Two unequal rooms joined by two doors

The hard box 0 < x < 9, 0 < y < 4 has a thin hard wall at x = 6, open for 0 < y < 1 and 3 < y < 4. Bound the lowest levels of the continuum −∇².

Bounds, including those on the lowest level's shift, are rounded outwards (lower ones down, upper ones up). Gaps, percentages and the shift come from the printed numbers.

Without the wall, the first levels are 97π²/1296 = 0.7387 and 145π²/1296 = 1.104. With the doors shut, the first is 13π²/144 = 0.89100595. At energy E, the mode sin qy with q = mπ/4 has κ = √(q² − E), and with unit value at the wall and zero at both ends, its slope drops there by D = κ(coth 6κ + coth 3κ).

Weinstein's method lowers the levels by relaxing ψ = 0 on the wall to the single condition ∫gψ dy = 0. Take g = 4 on (1, 1.25), 3 on (1.25, 2.75) and 4 on (2.75, 3), so that G = ∫g sin qy dy = [4 cos(q) − cos(5q/4) + cos(11q/4) − 4 cos(3q)]/q. At E = 0.887:

m | κ | D | G | G²/D ≤
1 | 0.519759i | −22.55 | 5.788 | −1.485
3 | 2.160 | 4.320 | −1.568 | 0.570
5 | 3.8124 | 7.625 | −1.5399 | 0.311
7 | 5.417 | 10.83 | 0.726 | 0.049
9 | 7.006 | 14.01 | 1.036 | 0.077
11 | 8.588 | 17.18 | −0.610 | 0.022
13 | 10.167 | 20.33 | −0.746 | 0.028
15 | 11.743 | 23.49 | 0.574 | 0.015
17 | 13.32 | 26.64 | 0.507 | 0.010
19 | 14.893 | 29.79 | −0.511 | 0.009

The modes that the table skips have G = 0. The later terms add at most 0.021, for a total of at most −0.373. A negative total means that the constraint removes the one level below E, so λ₁ ≥ 0.887. From above, let ψ solve −∇²ψ = Eψ in each room. Across the doors it is piecewise linear, with 0 at the ends and 1 at 0.5 and 1 at 3.5. Its transform is F = [4 sin(q/2) − 2 sin(q) − 2 sin(3q) + 4 sin(7q/2)]/q². At E = 0.89:

m | κ | D | F | F²D ≤
1 | 0.52263728i | −90.592 | 0.37779 | −12.92
3 | 2.159 | 4.318 | 0.822 | 2.92
5 | 3.812 | 7.624 | 0.6627 | 3.35
7 | 5.416 | 10.83 | 0.195 | 0.42
9 | 7.005 | 14.01 | −0.118 | 0.20
11 | 8.588 | 17.18 | −0.137 | 0.33
13 | 10.166 | 20.33 | −0.044 | 0.04
15 | 11.743 | 23.49 | −0.002 | 0.01
17 | 13.32 | 26.64 | 0.001 | 0.01
19 | 14.893 | 29.79 | 0.020 | 0.02

The modes that the table skips have F = 0. The later terms add at most 0.14, for a total of at most −5.48. This has the sign of ∫|∇ψ|² − Eψ², so λ₁ ≤ 0.89. With several functions of each kind the sums become matrices, whose negative eigenvalues count the levels. The first row below starts afresh, with a constant g on each piece of wall and a single hat function in each door, and later rows subdivide these, most finely near the wall's tips. Levels that the first row already fixes to within 0.05% are left out.

functions g, ψ | λ₁ | λ₂ | λ₄ | λ₅ | λ₁'s gap/shift | time
1, 2 | 0.8878 to 0.8893 | 1.673 to 1.692 | 2.58 to 2.74 | 2.95 to 3.07 | 55% | 0.1 s
6, 4 | 0.88802 to 0.88868 | 1.676 to 1.685 | 2.729 to 2.733 | 3.052 to 3.060 | 24% | 0.2 s
10, 10 | 0.88819 to 0.88836 | 1.678 to 1.681 | 2.730 to 2.732 | 3.054 to 3.057 | 6.2% | 0.2 s
20, 24 | 0.888263 to 0.888277 | 1.679 to 1.680 | 2.730 to 2.732 | 3.055 to 3.056 | 0.51% | 0.3 s

The shift of λ₁ from the shut room is 0.002728 to 0.002743, and the table divides by the first. That is 1.8% of what removing the wall would give, with 50% of it open.